The quadrupole moment Θ_xx of benzofuran from density matrices under an energy cap

Benzofuran, C₈H₆O, has the SMILES c1ccc2occc2c1, whose order numbers its heavy atoms. It is held planar, with these (y, z) in Å: C1 (0.54, −1.97), C2 (−0.87, −1.93), C3 (−1.55, −0.72), C4 (−0.77, 0.44), O5 (−1.24, 1.72), C6 (−0.13, 2.53), C7 (1.02, 1.82), C8 (0.64, 0.43), C9 (1.30, −0.81). Hydrogens lie on the outer bisectors, with C–H = 1.09 Å. Ĥ is the Coulomb Hamiltonian of 8 of its 10 valence π electrons (54 electrons in all are frozen) in 8 orbitals: π₂² π₃² π₄² π₅² of Hartree–Fock (RHF) in 6-31G, and the 4 virtual π combinations closest to the STO-3G space. Its rounded integrals define a finite-basis problem, not the continuum one. Energies are in mEh, with totals counted from E(RHF) = −381.130 Eh. The Fock levels are π₂ −492, π₃ −410 (34% on C7), π₄ −327 (30% on C1), π₅ −305 (22% each on C2 and C6), π₆ 191 (23% on C6), π₇ 234, π₈ 313 (33% on C7) and π₉ 463 (21% on C8). Percentages are uncertified weights of orbitals on atoms and, below, of vectors in excitations i → a of the RHF determinant (only the largest are listed).

ψ is the lowest of 1764 ¹A′ states (in Cs), and A is the quadrupole moment Θ_xx, ½Σq(3x² − r²) over all charges q, about the centre of nuclear charge (in ea₀²). Operators are projected on these states. Enclose ⟨A⟩ in ψ by semidefinite programs over the 1108 elements of the one- and two-electron density matrices, given the electron number N, the spin S and an upper bound U on the energy. Bounds are rounded outwards. Widths are taken from the printed bounds; other table entries, intermediate steps and diagnostics use unrounded values.

The one-electron matrix of A has the rounded eigenvalues 0.2, 1.05, 3.98, 4.24, 6.05, 7.54, 8.32, 8.67, and the nuclei and frozen electrons add −44.81. Filling the unrounded ones from either end with 4 pairs gives A₋ = −25.9 ≤ A ≤ A₊ = 16.4. Shell by shell, RHF gives −44.807 (nuclei and frozen electrons) + 2×4.195 (π₂) + 2×4.795 (π₃) + 2×4.113 (π₄) + 2×5.261 (π₅) ≈ −8.08. Every state has ⟨O†O⟩ ≥ 0 for O ~ aa (D), a†a† (Q) and a†a (G), and ⟨O†O + OO†⟩ ≥ 0 for aaa (T1). For O ~ a†a that keep its spin and spatial symmetry, the eigenstate ψ also obeys 28 Brillouin equations ⟨[Ĥ, O]⟩ = 0 (B) and, being the lowest, stability, ⟨[O†, [Ĥ, O]]⟩ ≥ 0 (St). So ⟨A⟩ lies between the extremes of A over all density matrices that pass these tests and have ⟨Ĥ⟩ ≤ U; no gap is needed. With U = −87.58, from full CI, verified dual solutions give these intervals, whose widths are in units of 0.226, the distance from RHF's −8.079 to the uncertified true −7.853:
conditions | largest block | seconds | energy ≥ | ⟨A⟩ | width
D and occupations ≤ 2 | 36 | 1.6 | −1875 | [−25.9, 16.4] | 190
DQ | 36 | 1.8 | −716 | [−13.0, 0.9] | 62
DQG | 64 | 3.8 | −106 | [−9.6, −6.0] | 16
DQG + B | 64 | 3.3 | −106 | [−8.5, −7.1] | 6.2
DQG + T1 | 168 | 10 | −92.0 | [−8.8, −6.9] | 8.4
DQG + T1 + B | 168 | 10 | −92.0 | [−8.11, −7.56] | 2.4

B removes 61% of the DQG width. It cannot raise the energy bound, since the relaxed set is closed under orbital rotations. T1 takes the distance from that bound to U from 18.42 to 4.42, for which a square-root law predicts a width of 3.6×√(4.42/18.42) ≈ 1.8; it is 1.9. Keeping occupations between 0 and 2, DQG + B gives [−8.7, −6.8] without D, [−8.6, −6.9] without Q and [−10.6, 0.1] without G.

On states of this N and S, with the squares O†O sorted by O's spin, the DQG certificates read, with rounded multipliers, A + 9.6 ⪰ 0.0494(U − Ĥ) + squares, whose mean in ψ includes 47% from singlet G, 27% from triplet G and 11% from singlet D; and −6.0 − A ⪰ 0.0510(U − Ĥ) + squares, whose mean in ψ includes 44% from singlet G, 27% from triplet G and 12% from singlet D. DQG's extreme one-electron density matrices (uncertified) differ most in:
element | of A | at the minimum | in ψ | at the maximum
π₄–π₇ | 1.91 | −0.119 | −0.008 | 0.112
π₃–π₆ | 1.87 | −0.123 | 0.014 | 0.090
π₅–π₈ | 1.88 | −0.083 | −0.002 | 0.126
π₃–π₇ | 1.03 | −0.071 | 0.010 | 0.055
The minimum has |⟨[Ĥ, O]⟩| = 140 for the rotation of π₃ into π₆, and a violated doublet T1 condition, led by a(π₄) a(π₄) a(π₇). The maximum has |⟨[Ĥ, O]⟩| = 140 for the rotation of π₅ into π₈, and a violated doublet T1 condition, led by a(π₄) a(π₄) a(π₇).

Looser caps give these intervals, beside the extremes over genuine states under the same cap:
cap U | all ¹A′ states (uncertified) | DQG | DQG + B | DQG + B + St
none | – | [−25.9, 16.4] | [−21.0, 13.3] | [−14.9, 4.3]
0 (RHF) | [−11.8, −3.8] | [−12.2, −3.3] | [−9.5, −5.6] | [−9.5, −5.6]
−80.4 (CISD) | [−9.0, −6.7] | [−10.0, −5.7] | [−8.6, −7.0] | [−8.6, −7.0]
−87.58 (full CI) | [−7.885, −7.821] | [−9.6, −6.0] | [−8.5, −7.1] | [−8.5, −7.1]

Under the RHF and CISD caps, DQG + B gives a narrower interval than perfect knowledge of which density matrices belong to states would. With no cap, B and St leave 45% of DQG's interval, and B alone 81%. Every interval contains the RHF value, −8.079, so the direction of the correlation shift is not decided. ⟨A⟩ is negative, as DQG is the first to prove.